Band minimum with Rashba spin–orbit coupling, in a rectangular lattice with plane group p2mg

A spin-½ particle in the infinite plane has H = p² + 0.3 p₁σy − 0.3 p₂σx + V, where p₁ and p₂ are the components of −i∇ along ∇x and across it (on the side of ∇y), and

V = −1.5 C₁ + C₂
C₁ = sin x sin y
C₂ = sin x sin 2y

The coordinates are the phases bᵢ·r of the cell's reciprocal basis, so ∇² = ∂x² + 1.5∂y², with energies in units of ħ²b₁²/2m. Reciprocal vectors G = (h, j) have integer entries, and |G|² = h² + 1.5j². Bound its least energy E₁ over all Bloch vectors.

Bounds are rounded outwards (lower ones down, upper ones up), and squared distances are rounded up. Percentages come from the printed numbers.

Term by term V ≥ −(1.5×1 + 1×1) = −2.5, and subdividing the cell proves V ≥ v = −2.18. First bound E₀, the least energy of p² + V, whose eigenfunction is positive and so fully symmetric.

function | t = p² | mean square
f₁ = 1 | 0 | 1
f₂ = cos y | 1.5 | 1/2
f₃ = sin x sin y | 2.5 | 1/4
f₄ = cos 2x | 4 | 1/2
f₅ = cos 2x cos y | 5.5 | 1/4
f₆ = cos 2y | 6 | 1/2
f₇ = sin x sin 2y | 7 | 1/4
f₈ = cos 2x cos 2y | 10 | 1/4
f₉ = cos 3y | 13.5 | 1/2
f₁₀ = cos 2x cos 3y | 17.5 | 1/4

C₁f₁ = f₃
C₂f₁ = f₇
Vf₁ = −1.5 f₃ + f₇
C₁f₃ = (1/4) f₁ − (1/4) f₄ − (1/4) f₆ + (1/4) f₈
C₂f₃ = (1/4) f₂ − (1/4) f₅ − (1/4) f₉ + (1/4) f₁₀
Vf₃ = −0.375 f₁ + 0.25 f₂ + 0.375 f₄ − 0.25 f₅ + 0.375 f₆ − 0.375 f₈ − 0.25 f₉ + 0.25 f₁₀

Orthogonal to f₁ and f₃, p² + V ≥ t + v ≥ 1.5 − 2.18 = −0.68. So E = −0.737 is a lower bound if the Schur complement of p² + V − E on f₁ and f₃ is nonnegative. Each other function lowers that by at most the product of its couplings over t + v − E, which leaves [[a, b], [b, c]], with
a = 0.737 − 0.25/5.557 ≥ 0.692
c = 0.80925 − 0.03125/0.057 − 0.0703125/2.557 − 0.015625/4.057 − 0.0703125/4.557 − (9/256)/8.557 − 0.03125/12.057 − 0.015625/16.057 ≥ 0.2065
b = −0.375
As a > 0 and ac ≥ b², E₀ ≥ −0.737. From above, f₁ + u f₃ has energy (−0.75 u + 0.625 u²)/(1 + 0.25 u²), and u = 0.55 gives E₀ ≤ −0.207. More functions give −0.26503 ≤ E₀ ≤ −0.26502.

Without V the least energy is min [p² − 0.3 |p|] = −0.0225, so E₁ ≥ −2.2025. Multiplying the minimizing spinor plane wave by that eigenfunction gives E₁ ≤ E₀ − 0.0225 ≤ −0.2875. Completing squares, H = (p₁ + 0.15σy)² + (p₂ − 0.15σx)² − 0.045 + V. A gauge field, even a matrix one, can't bring the kinetic energy below that of the spinor's modulus, so this diamagnetic inequality gives E₁ ≥ E₀ − 0.045 ≥ −0.3101. Or give a share s of p² to the spin terms and the rest to V, and add the two parts' least energies. These rows include the best of s = 0.1, 0.2, …, 0.9:

s | spin part ≥ | lattice part ≥ | E₁ ≥
0.2 | −0.1125 | −0.3320 | −0.4445
0.4 | −0.0563 | −0.4401 | −0.4964

V's symmetries, with the spin turned to match, and time reversal leave 1/4 of the zone, a quadrilateral with corners Γ = (0, 0), X = (1/2, 0), Y = (0, 1/2) and S = (1/2, 1/2). Keep 230 spinor waves, and use H ≥ p² − 0.3 |p| − 2.18 on the rest, with |p| ≥ |G| − max |k|, in a Schur complement at energy 0.7, to get a lower matrix. Cut the domain into cells, and let μ be the lower matrix's least eigenvalue at k, which is at most the lowest band there. For any point c, μ − |k − c|² is concave in k, so its least value at the corners bounds the whole cell. With rounded entries, eight triangles give E₁ ≥ −0.3000:

corners | μ there | c | squared distance to c | least difference
Γ, (0, 1/4), (1/8, 1/8) | −0.2737, −0.2729, −0.2898 | (0.03, 0.12) | 0.0225, 0.0263, 0.0091 | −0.2992
Γ, (1/4, 0), (1/8, 1/8) | −0.2737, −0.2845, −0.2898 | (0.15, 0.05) | 0.0263, 0.0138, 0.0091 | −0.3000
(0, 1/4), Y, (1/4, 1/4) | −0.2729, −0.1424, −0.2443 | (0.07, 0.25) | 0.0049, 0.0987, 0.0324 | −0.2778
(1/8, 1/8), (0, 1/4), (1/4, 1/4) | −0.2898, −0.2729, −0.2443 | (0.09, 0.16) | 0.0031, 0.0203, 0.0378 | −0.2932
(1/8, 1/8), (1/4, 0), (1/4, 1/4) | −0.2898, −0.2845, −0.2443 | (0.18, 0.07) | 0.0076, 0.0123, 0.0535 | −0.2978
(1/4, 0), X, (1/4, 1/4) | −0.2845, −0.1924, −0.2443 | (0.25, 0.07) | 0.0074, 0.0699, 0.0486 | −0.2929
(1/4, 1/4), Y, S | −0.2443, −0.1424, −0.0462 | (0.21, 0.29) | 0.0040, 0.1103, 0.1503 | −0.2527
(1/4, 1/4), X, S | −0.2443, −0.1924, −0.0462 | (0.33, 0.17) | 0.0160, 0.0723, 0.1923 | −0.2647

Ritz's value at about (0.151, 0), found by the bisection below, gives E₁ ≤ −0.292689. The slack is the distance to the best upper bound, as a share of E₀ − E₁ ≈ 0.0277. Now bisect the worst cell repeatedly, each half keeping its parent's bound if that is better. Here the corner values and distances aren't rounded.

method | E₁ ≥ | slack | time
diamagnetic | −0.3101 | 63% | –
sharing, s = 0.2 | −0.4445 | 548% | –
two triangles | −0.3370 | 160% | 0.1 s
eight triangles | −0.2989 | 22% | 0.8 s
30 triangles | −0.29296 | 0.98% | 3.1 s
120 triangles | −0.292690 | 0.0036% | 11 s

So −0.292690 ≤ E₁ ≤ −0.292689. At Γ the band is at least −0.2737, so the minimum isn't there. The spin terms gain between 1.22 and 1.23 times what they do without V. At other couplings:

spin–orbit terms times | E₀ − E₁ | without V | a near-best k
0.5 | [0.0068, 0.0069] | 0.0056 | (0.08, 0)
1 | [0.0276, 0.0277] | 0.0225 | (0.15, 0)
1.5 | [0.0626, 0.0627] | 0.0506 | (0.23, 0)